LiHe₃⁸⁺ as a trapezoid: a lower bound from the local energy of a combination of Slater functions

An electron moves around these fixed nuclei, with positions (x, y, z) in bohr:
  1: charge 3 at (−0.164, 0.188, 0)
  2: charge 2 at (−0.164, −0.412, 0)
  3: charge 2 at (0.358, 0.488, 0)
  4: charge 2 at (0.358, −0.712, 0)
E is the ground-state energy. In atomic units, without the constant repulsion between the nuclei, H = −∇²/2 + V, where V is the sum over the nuclei of −(charge)/(distance from the nucleus). Write Δ for ∇².
A variational calculation with many Gaussians gives E ≈ −13.39 (computed). The task is to prove a lower bound without a basis set.

Terms that are alike share a coefficient, and are written as sums:
  Σ is over all the nuclei
  Σ_B is over nucleus 2
  Σ_C is over nucleus 3
  Σ_K is over the pair (1, 2), 0.60 apart
  Σ_M is over the pair (2, 4), 0.60 apart
  Σ_N is over the pair (3, 4), 1.2 apart
Inside a sum, a is the electron's distance from the first nucleus and b from the second. So |∇a| = 1 and Δa = 2/a, and c = ∇a·∇b is the cosine of the angle between the directions to the two nuclei. Also r² = x² + y² + z².

For a positive function P, which may have cusps but no kink across a surface, the local energy of φ = P is
  W = Hφ/φ = V − ΔP/(2P).
For any state ψ, integration by parts gives ⟨ψ|H − W|ψ⟩ = ∫|∇ψ − ψ∇φ/φ|²/2 ≥ 0, so E ≥ inf W (Barta's inequality). If P is a linear combination of fixed functions, W ≥ a given bound is one linear constraint on the coefficients for each point, so the best bound comes from linear programs, and needs no integrals. Only a few constraints are active. Adding a multiple of f to P changes W at the rate ((V − W)f − Δf/2)/P. The sum of these rates, weighted by the active constraints' Lagrange multipliers, is the rate at which the best bound starts to change, so it gives the coefficient's sign. The exception is an f that outgrows P far away, as a negative coefficient would then make P negative. Limits are for ε → 0⁺. Where W diverges, the constraint is that its leading coefficient is not negative, and the rates are those of that coefficient. The rates use the printed coefficients. Multipliers and optimized values are only computed. The multipliers add up to 1, apart from those where W diverges, and negligible ones are left out. “Proved” means that P > 0 and W ≥ the bound were verified for all configurations by interval arithmetic on boxes, with 1/r as a coordinate far away, and with each pole bounded through its coefficient. Proved bounds are rounded down, and the gaps and their percentages come from the bounds and E as printed.

Far away, W tends to −k²/2 if P falls off as exp(−kr), so the bound can only approach E if k ≤ √(−2E) ≈ 5.17. Start with equal orbitals on all the nuclei, P = Σ(exp(−4.4a)). At a nucleus, W has a pole with coefficient 4.4/P minus the charge. For one nucleus of each kind:
  nucleus 1: P ≈ 1.152, coefficient 0.819
  nucleus 2: P ≈ 1.152, coefficient 1.819
  nucleus 3: P ≈ 1.086, coefficient 2.052
  nucleus 4: P ≈ 1.086, coefficient 2.052
No pole is negative, and E ≥ −18.6 is proved, which leaves a gap of 5.2 to the computed E. W is lowest at (0.06, −0.06, 0), 0.33 from nucleus 1, which is constraint (1).

Each new term comes from a scan of simple ones, with exponents and constants sized from the variational calculation. Every candidate in turn is added, with all the coefficients roughly optimized, and is set aside if that fails or makes them very large. One of the rest is picked by how close its bound comes to the computed E, with a penalty for a long formula. The other candidates shown are sampled afterwards, favouring those that gain, but leaving out any that beat it or nearly tie. Pairs of the candidates shown are tried too, though some may be skipped. A pair is kept only if it looks clearly better than those tried that include the term picked and have no tiny coefficient. These tries are reported only when they are adopted.

Round 1. About 150 candidates are tried for a term βf, including these:
  f = Σ_M(exp(−2.2a − 2.2b)/(a + b)), Δf = Σ_M((−4.4/(a(a + b)) − 4.4/(b(a + b)) + 9.68(1 + c)/(a + b) − 2/(a(a + b)²) − 2/(b(a + b)²) + 8.8(1 + c)/(a + b)² + 4(1 + c)/(a + b)³) exp(−2.2a − 2.2b)).
  f = exp(−6√(0.2 + r²)), Δf = (36r²/(0.2 + r²) + 6r²/((0.2 + r²)√(0.2 + r²)) − 18/√(0.2 + r²)) exp(−6√(0.2 + r²)).
  f = Σ_M(exp(−2.2a − 2.2b)), Δf = Σ_M((−4.4/a − 4.4/b + 9.68(1 + c)) exp(−2.2a − 2.2b)).
  f = Σ_K(a exp(−4.4b)), Δf = Σ_K((2/a − 8.8a/b + 19.36a − 8.8c) exp(−4.4b)). It outgrows P far away, so β ≥ 0.
With all the coefficients optimized again:
  f | rate at (1) | best β | bound
  Σ_M(exp(−2.2a − 2.2b)/(a + b)) | −0.80 | −0.19 | −18.4
  exp(−6√(0.2 + r²)) | 2.3 | 5.5 | −16.3
  Σ_M(exp(−2.2a − 2.2b)) | −0.063 | no gain (meaning under about 1% of what is left to gain)
  Σ_K(a exp(−4.4b)) | −1.4 | no gain
Keep exp(−6√(0.2 + r²)), so that P = Σ(exp(−4.4a)) + β exp(−6√(0.2 + r²)).
With β = 5, E ≥ −16.4 is proved, which leaves a gap of 3.0.

Round 2. About 150 candidates are tried for a term γf, including these:
  f = Σ_N(exp(−4.4a)/(1 + b)), Δf = Σ_N((−8.8/(a(1 + b)) + 19.36/(1 + b) − 2/(b(1 + b)²) + 8.8c/(1 + b)² + 2/(1 + b)³) exp(−4.4a)).
  f = Σ_M((a + b)² exp(−2.2a − 2.2b)), Δf = Σ_M((4(a + b)/a − 4.4(a + b)²/a + 4(a + b)/b − 4.4(a + b)²/b + 4(1 + c) − 17.6(1 + c)(a + b) + 9.68(1 + c)(a + b)²) exp(−2.2a − 2.2b)). It outgrows P far away, so γ ≥ 0.
  f = Σ_B(exp(−6a)), Δf = Σ_B((36 − 12/a) exp(−6a)).
  f = y² exp(−4.4√(0.2 + r²))/(0.2 + r²), Δf = (2/(0.2 + r²) − 30.8y²/((0.2 + r²)√(0.2 + r²)) − 14y²/(0.2 + r²)² + 19.36r²y²/(0.2 + r²)² + 22r²y²/((0.2 + r²)²√(0.2 + r²)) + 8r²y²/(0.2 + r²)³) exp(−4.4√(0.2 + r²)).
  f = Σ_K(ab exp(−7.5a − 7.5b)), Δf = Σ_K((2a/b + 2b/a − 15a(2 + c) − 15b(2 + c) + 2c + 112.5ab(1 + c)) exp(−7.5a − 7.5b)).
With all the coefficients optimized again:
  f | best γ | bound
  Σ_N(exp(−4.4a)/(1 + b)) | −0.54 | −16.21
  Σ_M((a + b)² exp(−2.2a − 2.2b)) | no gain
  Σ_B(exp(−6a)) | −0.46 | −16.22
  y² exp(−4.4√(0.2 + r²))/(0.2 + r²) | 0.80 | −15.73
  Σ_K(ab exp(−7.5a − 7.5b)) | −41 | −16.21
Keep y² exp(−4.4√(0.2 + r²))/(0.2 + r²), so that P = Σ(exp(−4.4a)) + β exp(−6√(0.2 + r²)) + γy² exp(−4.4√(0.2 + r²))/(0.2 + r²).
With γ = 0.8 and β = 4.5, E ≥ −15.8 is proved, which leaves a gap of 2.4.
At the optimum, the active constraints are:
  (1) (−0.28, −0.03, 0), 0.25 from nucleus 1: multiplier 0.38
  (2) (0.03, 0.35, 0), 0.25 from nucleus 1: multiplier 0.35
  (3) (−0.127, 0.096, 0.001), 0.099 from nucleus 1: multiplier 0.27

Round 3. So far k = 4.4. Try other values in P = Σ(exp(−ka)) + β exp(−6√(0.2 + r²)) + γy² exp(−k√(0.2 + r²))/(0.2 + r²), optimizing the coefficients for each:
  k = 3.7: −17.90
  k = 4.1: −16.36
  k = 4.4: −15.73
  k = 4.5: −15.75
  k = 4.8: −16.22
  k = 5.1: −16.86
So k stays at 4.4.

So far, P = Σ(exp(−4.4a)) + 4.5 exp(−6√(0.2 + r²)) + 0.8y² exp(−4.4√(0.2 + r²))/(0.2 + r²)
gives E ≥ −15.8. The gap is 18% of the binding energy, −E.

The search went further. Those steps are left out, as each gained little or was not proved, but they did lead to a better bound. The best one proved is E ≥ −15.3, which leaves a gap of 1.9, and comes from
  P = Σ(exp(−4.4a)) + 5 exp(−6√(0.2 + r²)) + 0.8y² exp(−4.4√(0.2 + r²))/(0.2 + r²) − 0.6 Σ_C(exp(−4.4a)/(1 + a)) − 0.4 Σ_B(exp(−6a)).